Envelope bounds from Coulomb and oscillator tangents

(a) A particle in three dimensions has H = −∇² + V with V = 8 ln(r² + 1) + 2√(r² + 1) (ħ²/2m = 1). E(n, ℓ) is the level with n radial nodes and angular momentum ℓ. Enclose E(0, 8), E(1, 2) and E(1, 5).
(b) As in (a), with V = 8 ln(r² + 2) + 2√(r² + 4).
(c) As in (a), with V = 8 ln(r² + 4) + 2√(r² + 16).

Bounds are rounded outwards (lower ones down, upper ones up). Percentage gaps come from the rounded numbers as printed.

(a) Here V′ = 16r/(r² + 1) + 2r/√(r² + 1), and
  (r²V′)′ = 16r²(r² + 3)/(r² + 1)² + 2r²(2r² + 3)/(r² + 1)^(3/2) ≥ 0
  (V′/r)′ = −32r/(r² + 1)² − 2r/(r² + 1)^(3/2) ≤ 0
So V is convex in −1/r and concave in r². It lies above each tangent A − Z/r, with levels A − Z²/(2n + 2ℓ + 2)², and below each tangent B + ω²r², with levels B + ω(4n + 2ℓ + 3).

E(0, 8). The best Coulomb contact solves r³V′ = 162, near r = 2.87. At r = 14/5, Z = r²V′ = 43904/1105 + 5488√221/5525 and A = V + rV′ = 3136/221 + 8 ln(221/25) + 834√221/1105, so E ≥ 3136/221 + 8 ln(221/25) + 834√221/1105 − (21952/9945 + 2744√221/49725)² > 33.67. For the oscillator r³V′ = 361/2 near 3.00. At r = 3, ω² = V′/(2r) = 4/5 + √10/10 and B = V − rV′/2 = −36/5 + 11√10/10 + 8 ln 10, so E ≤ −36/5 + 11√10/10 + 8 ln 10 + 19√(4/5 + √10/10) < 34.78.

E(1, 2). The best Coulomb contact solves r³V′ = 32, near r = 1.53. At r = 3/2, Z = r²V′ = 216/13 + 27√13/26 and A = V + rV′ = 144/13 + 22√13/13 + 8 ln(13/4), so E ≥ 144/13 + 22√13/13 + 8 ln(13/4) − (27/13 + 27√13/208)² > 20.13. For the oscillator r³V′ = 121/2 near 1.94. At r = 2, ω² = V′/(2r) = 8/5 + √5/5 and B = V − rV′/2 = −32/5 + 6√5/5 + 8 ln 5, so E ≤ −32/5 + 6√5/5 + 8 ln 5 + 11√(8/5 + √5/5) < 24.90.

E(1, 5). The best Coulomb contact solves r³V′ = 98, near r = 2.34. At r = 7/3, Z = r²V′ = 2744/87 + 343√58/261 and A = V + rV′ = 392/29 + 107√58/87 + 8 ln(58/9), so E ≥ 392/29 + 107√58/87 + 8 ln(58/9) − (196/87 + 49√58/522)² > 28.98. For the oscillator r³V′ = 289/2 near 2.74. At r = 3, ω² = V′/(2r) = 4/5 + √10/10 and B = V − rV′/2 = −36/5 + 11√10/10 + 8 ln 10, so E ≤ −36/5 + 11√10/10 + 8 ln 10 + 17√(4/5 + √10/10) < 32.66.

The bounds, and their gap as a share of the state's kinetic energy, are
level | lower | upper | numerical (uncertified) | kinetic energy (uncertified) | gap
E(0, 8) | 33.67 | 34.78 | 34.319 | 9.93 | 11%
E(1, 2) | 20.13 | 24.90 | 23.468 | 7.42 | 64%
E(1, 5) | 28.98 | 32.66 | 31.223 | 9.23 | 40%

(b) Here V′ = 16r/(r² + 2) + 2r/√(r² + 4), and
  (r²V′)′ = 16r²(r² + 6)/(r² + 2)² + 4r²(r² + 6)/(r² + 4)^(3/2) ≥ 0
  (V′/r)′ = −32r/(r² + 2)² − 2r/(r² + 4)^(3/2) ≤ 0
So V is convex in −1/r and concave in r².

E(0, 8). The best Coulomb contact solves r³V′ = 162, near r = 2.99. At r = 3, Z = r²V′ = 432/11 + 54√13/13 and A = V + rV′ = 144/11 + 44√13/13 + 8 ln 11, so E ≥ 144/11 + 44√13/13 + 8 ln 11 − (24/11 + 3√13/13)² > 35.39. For the oscillator r³V′ = 361/2 near 3.12. At r = 3, ω² = V′/(2r) = 8/11 + √13/13 and B = V − rV′/2 = −72/11 + 17√13/13 + 8 ln 11, so E ≤ −72/11 + 17√13/13 + 8 ln 11 + 19√(8/11 + √13/13) < 36.40.

E(1, 2). The best Coulomb contact solves r³V′ = 32, near r = 1.67. At r = 5/3, Z = r²V′ = 2000/129 + 250√61/549 and A = V + rV′ = 400/43 + 172√61/183 + 8 ln(43/9), so E ≥ 400/43 + 172√61/183 + 8 ln(43/9) − (250/129 + 125√61/2196)² > 23.47. For the oscillator r³V′ = 121/2 near 2.08. At r = 2, ω² = V′/(2r) = 4/3 + √2/4 and B = V − rV′/2 = −16/3 + 3√2 + 8 ln 6, so E ≤ −16/3 + 3√2 + 8 ln 6 + 11√(4/3 + √2/4) < 27.54.

E(1, 5). The best Coulomb contact solves r³V′ = 98, near r = 2.48. At r = 5/2, Z = r²V′ = 1000/33 + 125√41/82 and A = V + rV′ = 400/33 + 66√41/41 + 8 ln(33/4), so E ≥ 400/33 + 66√41/41 + 8 ln(33/4) − (500/231 + 125√41/1148)² > 31.12. For the oscillator r³V′ = 289/2 near 2.87. At r = 3, ω² = V′/(2r) = 8/11 + √13/13 and B = V − rV′/2 = −72/11 + 17√13/13 + 8 ln 11, so E ≤ −72/11 + 17√13/13 + 8 ln 11 + 17√(8/11 + √13/13) < 34.40.

The bounds, and their gap as a share of the state's kinetic energy, are
level | lower | upper | numerical (uncertified) | kinetic energy (uncertified) | gap
E(0, 8) | 35.39 | 36.40 | 36.015 | 9.14 | 11%
E(1, 2) | 23.47 | 27.54 | 26.543 | 6.43 | 63%
E(1, 5) | 31.12 | 34.40 | 33.324 | 8.36 | 39%

(c) Here V′ = 16r/(r² + 4) + 2r/√(r² + 16), and
  (r²V′)′ = 16r²(r² + 12)/(r² + 4)² + 4r²(r² + 24)/(r² + 16)^(3/2) ≥ 0
  (V′/r)′ = −32r/(r² + 4)² − 2r/(r² + 16)^(3/2) ≤ 0
So V is convex in −1/r and concave in r².

E(0, 8). The best Coulomb contact solves r³V′ = 162, near r = 3.22. At r = 13/4, Z = r²V′ = 8788/233 + 2197√17/680 and A = V + rV′ = 2704/233 + 297√17/85 + 8 ln(233/16), so E ≥ 2704/233 + 297√17/85 + 8 ln(233/16) − (4394/2097 + 2197√17/12240)² > 39.39. For the oscillator r³V′ = 361/2 near 3.35. At r = 7/2, ω² = V′/(2r) = 32/65 + 2√113/113 and B = V − rV′/2 = −392/65 + 177√113/226 + 8 ln(65/4), so E ≤ −392/65 + 177√113/226 + 8 ln(65/4) + 19√(32/65 + 2√113/113) < 40.28.

E(1, 2). The best Coulomb contact solves r³V′ = 32, near r = 1.88. At r = 2, Z = r²V′ = 16 + 8√5/5 and A = V + rV′ = 8 + 24√5/5 + 8 ln 8, so E ≥ 8 + 24√5/5 + 8 ln 8 − (2 + √5/5)² > 29.37. For the oscillator r³V′ = 121/2 near 2.30. At r = 5/2, ω² = V′/(2r) = 32/41 + 2√89/89 and B = V − rV′/2 = −200/41 + 153√89/178 + 8 ln(41/4), so E ≤ −200/41 + 153√89/178 + 8 ln(41/4) + 11√(32/41 + 2√89/89) < 32.81.

E(1, 5). The best Coulomb contact solves r³V′ = 98, near r = 2.71. At r = 8/3, Z = r²V′ = 2048/75 + 256√13/117 and A = V + rV′ = 256/25 + 136√13/39 + 8 ln(100/9), so E ≥ 256/25 + 136√13/39 + 8 ln(100/9) − (1024/525 + 128√13/819)² > 35.75. For the oscillator r³V′ = 289/2 near 3.10. At r = 3, ω² = V′/(2r) = 53/65 and B = V − rV′/2 = 173/65 + 8 ln 13, so E ≤ 173/65 + 8 ln 13 + 17√(53/65) < 38.54.

The bounds, and their gap as a share of the state's kinetic energy, are
level | lower | upper | numerical (uncertified) | kinetic energy (uncertified) | gap
E(0, 8) | 39.39 | 40.28 | 39.991 | 7.93 | 11%
E(1, 2) | 29.37 | 32.81 | 32.157 | 5.31 | 65%
E(1, 5) | 35.75 | 38.54 | 37.793 | 7.16 | 39%